Frustrating spins 3/2 on a centred triangle

All 4 sites have spin s = 3/2. H = Σ J Sᵢ·Sⱼ over 6 bonds:
J = 2 on 1–3
J = 1 on 2–3, 3–4
J = x on 1–2, 1–4, 2–4
As x rises from 0, bound the first point x* at which the ground state's total spin changes.

Bounds are rounded outwards (lower ones down, upper ones up), and the intercepts and slopes of the states' lines are rounded up. Percentages come from the printed bounds.

Write H = A + xB. For x ≤ 0, Lieb–Mattis applies to the sublattices {1,2,4} and {3}, of spins 3×3/2 = 9/2 and 3/2, so S = 3. Let E be the lowest energy with S = 3, and F that of the other 6 sectors. Certified diagonalization (<0.1 s) gives, at x = 0:
S | multiplets | energy ≥ | slope ⟨B⟩ ≤
0 | 4 | −7.501 | −3.749
1 | 9 | −8.554 | −1.362
2 | 11 | −9.838 | 2.111
3 | 10 | −11.201 | 6.603
4 | 6 | −6.025 | 6.482
5 | 3 | 0.657 | 6.501
6 | 1 | 8.999 | 6.751

Split B into solvable pieces, with S(…) summing spins:
  0.5 S(1,2,4)² ≥ 0.5×(1/2)×(3/2) = 0.375
Subtract the squares' s(s+1) terms, 1.5×3.75 = 5.625. So B ≥ 0.375 − 5.625 = −5.25. By Weyl, F ≥ −9.838 − 5.25x while E's state at x = 0 gives E ≤ −11.2 + 6.603x, so x* ≥ 1.362/11.853 ≥ 0.114.

E and F are concave, so they lie above their chords and below their states' lines ⟨A⟩ + x⟨B⟩. The spin holds while one of E's lines is under F's chords, and has changed once one of F's lines is under E's chords. A coarse scan first finds the spin changed at x = 0.5, so start there.
x = 0.5: E ≥ −7.946 with line −11.123 + 6.357x, and F ≥ −9.376 (S = 0) with line −7.499 − 3.749x.
  −11.2 + 6.603x minus F's chord is −1.362 at 0 and 1.4775 at 0.5, so x* ≥ 0.5×1.362/2.8395 ≥ 0.239.
  S = 2's line from x = 0, −9.837 + 2.111x, minus E's chord is 1.364 at 0 and −0.8355 at 0.5, so x* ≤ 0.5×1.364/2.1995 ≤ 0.311.
x = 0.27: E ≥ −9.429 with line −11.187 + 6.516x, and F ≥ −9.278 (S = 2) with line −9.825 + 2.031x.
  [0, 0.27] is safe: at worst, at 0.27, −9.427 < −9.278.
  −11.187 + 6.516x minus F's chord is −0.14968 at 0.27 and 1.447 at 0.5, so x* ≥ 0.27 + 0.23×0.14968/1.59668 ≥ 0.291.
  −9.825 + 2.031x minus E's chord is 0.15237 at 0.27 and −0.8635 at 0.5, so x* ≤ 0.27 + 0.23×0.15237/1.01587 ≤ 0.305.
x = 0.31: E ≥ −9.1681 with line −11.1817 + 6.4959x, and F ≥ −9.1964 (S = 2) with line −9.8201 + 2.0122x.
  −11.1817 + 6.4959x minus F's chord is −0.149807 at 0.27 and 0.028429 at 0.31, so x* ≥ 0.27 + 0.04×0.149807/0.178236 ≥ 0.3036.
  −9.8201 + 2.0122x minus E's chord is 0.152194 at 0.27 and −0.028218 at 0.31, so x* ≤ 0.27 + 0.04×0.152194/0.180412 ≤ 0.3038.

So 0.3036 ≤ x* ≤ 0.3038. The width is 0.066% of the lower end, and Weyl's bound reached 38% of that end. To first order in x, S = 2 would cross at (−9.838 + 11.201)/(6.603 − 2.111) ≈ 0.303. Classical spins start to cant near 0.333. Further diagonalization finds a ground state with S = 2 at x = 0.305; S = 0 at x = 0.5, 1, 1.5 and 2; S = 1 at x = 3, 5 and 10.